Casimir bounds for Fe₉ as a 9-site fragment of the face-centred cubic lattice

All 9 sites are Fe³⁺ (s = 5/2). H = Σ J Sᵢ·Sⱼ over 11 bonds (model values, cm⁻¹):
J = 40 on 1–2, 1–3, 2–3, 3–4, 4–6, 4–7, 5–8, 5–9, 6–7, 6–9, 8–9
Bound E₀, the lowest of its 1.0×10⁷ energies, by splitting H into solvable pieces.

Bounds are rounded outwards (lower ones down, upper ones up). Gaps, the slack and its shares come from the printed numbers.

If H is a sum of pieces, E₀ is at least the sum of their lowest eigenvalues. S(A) sums the spins on the sites A, so S(A)² = Σ s(s+1) + 2Σ Sᵢ·Sⱼ. Two such spins of sizes a and b, coupled to c (written a ⊗ b → c), have S(A)·S(B) = [c(c+1) − a(a+1) − b(b+1)]/2. Images are under the 8 symmetries generated by (5 8), (1 2) and (1 5)(2 8)(3 9)(4 6).

Minimizing each bond, E₀ ≥ −11×40×(5/2)×(5/2 + 1) = −3850. That would need S₃·S(1,2,4) = −3×8.75 = −26.25, below its minimum −21.25.

A star is a site with some of its neighbours. A linear program shares the couplings among stars:
  20 S₃·S(1,2,4) ≥ −20×(5/2)×(15/2 + 1) = −425; likewise S₉·S(5,6,8)
  20 S₄·S(3,6,7) ≥ −20×(5/2)×(15/2 + 1) = −425; likewise S₆·S(4,7,9)
  20 S₁·S(2,3) ≥ −20×(5/2)×(5 + 1) = −300; likewise S₂·S(1,3), S₅·S(8,9) and S₈·S(5,9)
  20 S₇·S(4,6) ≥ −20×(5/2)×(5 + 1) = −300
Pairs in several pieces get their full J: 2×20 = 40 on 1–2, 1–3, 3–4, 4–6, 4–7 (and pairs equivalent by symmetry). So E₀ ≥ −2×425 − 2×425 − 4×300 − 300 = −3200. No weights do better: ⟨Sᵢ·Sⱼ⟩ = −7.5 on 1–2, 1–3, 2–3, 4–6, 4–7, 5–8, 5–9, 6–7, 8–9; −6.25 on 3–4, 6–9 obeys all such inequalities at this energy. But it makes S(1,2,3)² = 26.25 + 2×(−3×7.5) = −18.75, below its minimum 0.75.

Adding triangles:
  20 S(1,2,3)² ≥ 20×(1/2)×(3/2) = 15; likewise S(5,8,9)²
  20 S(4,6,7)² ≥ 20×(1/2)×(3/2) = 15
  40 S₃·S₄ ≥ −40×(5/2)×(5/2 + 1) = −350; likewise S₆·S₉
Subtract the squares' s(s+1) terms, 180×8.75 = 1575. So E₀ ≥ 2×15 + 15 − 2×350 − 1575 = −2230.

S(A)², S(B)² and S(A)·S(B) commute, so mixed pieces are solvable too, bonded or not:
  22.4 S₃·S(1,2,4) + 5.1 S(1,2,4)² is least at 5/2 ⊗ 9/2 → 2: 22.4×(−13.75) + 5.1×24.75 = −181.775 [2 images]
  17.6 S₄·S(3,6,7) + 4 S(3,6,7)² is least at 5/2 ⊗ 11/2 → 3: 17.6×(−16.25) + 4×35.75 = −143 [2 images]
  8.8 S(1,2,3)² ≥ 8.8×(1/2)×(3/2) = 6.6; likewise S(5,8,9)²
  −8 S₃·S(6,7) + 3.35 S(6,7)² is least at 5/2 ⊗ 2 → 9/2: −8×5 + 3.35×6 = −19.9 [2 images]
  −10.2 S₄·S(1,2) + 6.1 S(1,2)² is least at 5/2 ⊗ 2 → 9/2: −10.2×5 + 6.1×6 = −14.4 [2 images]
  7.7 S₇·S(4,6) + 2.4 S(4,6)² is least at 5/2 ⊗ 4 → 3/2: 7.7×(−12.5) + 2.4×20 = −48.25
Pairs in several pieces get their full J: 17.6 + 12.2 + 10.2 = 40 on 1–2; 22.4 + 17.6 = 40 on 1–3, 3–4; 10.2 − 10.2 = 0 on 1–4; 8 − 8 = 0 on 3–6, 3–7; 2×17.6 + 4.8 = 40 on 4–6; 17.6 + 8 + 7.7 + 6.7 = 40 on 4–7 (and pairs equivalent by symmetry). Subtract the squares' s(s+1) terms, 150×8.75 = 1312.5. So E₀ ≥ −2×181.775 − 2×143 + 2×6.6 − 2×19.9 − 2×14.4 − 48.25 − 1312.5 = −2065.7.

Any state's mean energy bounds E₀ from above. A collinear state with 3, 5, 6 down frustrates 1–2, 4–7, 8–9 and gives −8×250 + 3×250 = −1250. In a coupled state Sᵢ acts as gᵢS(A) (projection theorem), with g = 1 at first. Joining A to B adds the energy K times the product S(A)·S(B), where K = Σ J gᵢgⱼ over the bonds between them:
  S₁ with S₂, 5/2 ⊗ 5/2 → 2: product (6 − 8.75 − 8.75)/2 = −5.75, K = 40, energy −230; g scales by 1/2 and 1/2.
  S₅ with S₈, 5/2 ⊗ 5/2 → 2: product (6 − 8.75 − 8.75)/2 = −5.75, K = 40, energy −230; g scales by 1/2 and 1/2.
  S(5,8) with S₆, 2 ⊗ 5/2 → 9/2: product (24.75 − 6 − 8.75)/2 = 5, K = 0, energy 0; g scales by (6 + 5)/24.75 = 4/9 and 5/9.
  S(5,6,8) with S₉, 9/2 ⊗ 5/2 → 2: product (6 − 24.75 − 8.75)/2 = −13.75, K = 2×40×(2/9) + 40×(5/9) = 40, energy −550; g scales by (24.75 − 13.75)/6 = 11/6 and −5/6.
  S(1,2) with S₄, 2 ⊗ 5/2 → 9/2: product (24.75 − 6 − 8.75)/2 = 5, K = 0, energy 0; g scales by (6 + 5)/24.75 = 4/9 and 5/9.
  S(5,6,8,9) with S₇, 2 ⊗ 5/2 → 5/2: product (8.75 − 6 − 8.75)/2 = −3, K = 40×(55/54) = 1100/27, energy −1100/9; g scales by (6 − 3)/8.75 = 12/35 and 23/35.
  S₃ with S(5…9), 5/2 ⊗ 5/2 → 5: product (30 − 8.75 − 8.75)/2 = 6.25, K = 0, energy 0; g scales by 1/2 and 1/2.
  S(1,2,4) with S(3,5…9), 9/2 ⊗ 5 → 1/2: product (0.75 − 24.75 − 30)/2 = −27, K = 2×40×(2/9)×(1/2) + 40×(1/2)×(5/9) + 40×(11/63)×(5/9) + 40×(23/70)×(5/9) = 17680/567, energy −17680/21.
So E₀ ≤ −2×230 − 550 − 1100/9 − 17680/21 < −1974.1, with S = 1/2.

method | certified E₀ | relative gap to −2002.2
11 bonds | ≥ −3850.0 | 92%
+ 21 stars | ≥ −3200.0 | 60%
+ 3 triangles | ≥ −2230.0 | 11%
11 pieces as above | ≥ −2065.7 | 3.2%
best mixed pieces found (0.2 s) | ≥ −2063.6 | 3.1%
SDP, ⟨O†O⟩ ≥ 0 for O linear in the spins (13 moments, <0.1 s) | ≥ −2275.1 | 14%
SDP, O quadratic (181 moments, 0.2 s) | ≥ −2016.0 | 0.69%
collinear | ≤ −1250.0 | 38%
coupled | ≤ −1974.1 | 1.4%
matrix-product state (47 multiplets kept, S = 1/2, 2 s) | ≤ −2002.2 | 0

Uncertified ⟨Sᵢ·Sⱼ⟩, averaged over images, in the matrix-product state (coupled state in brackets): −5.75 (−5.75) on 1–2, −3.23 (−3.03) on 1–3, −7.06 (−7.57) on 3–4, −3.36 (−2.62) on 4–6, −4.08 (−3.99) on 4–7. The last split's slack, −2002.2 + 2065.7 = 63.5, divides among its pieces by how far their means in that state (from unrounded correlations) exceed their minima:
piece | mean | minimum | share with images
8.8 S(1,2,3)² | 16.3 | 6.6 | 31%
17.6 S₄·S(3,6,7) + 4 S(3,6,7)² | −137.3 | −143 | 18%
7.7 S₇·S(4,6) + 2.4 S(4,6)² | −37 | −48.25 | 18%
−8 S₃·S(6,7) + 3.35 S(6,7)² | −14.4 | −19.9 | 17%
22.4 S₃·S(1,2,4) + 5.1 S(1,2,4)² | −178.3 | −181.775 | 11%
−10.2 S₄·S(1,2) + 6.1 S(1,2)² | −12.6 | −14.4 | 6%
Rounding makes the shares total 101%.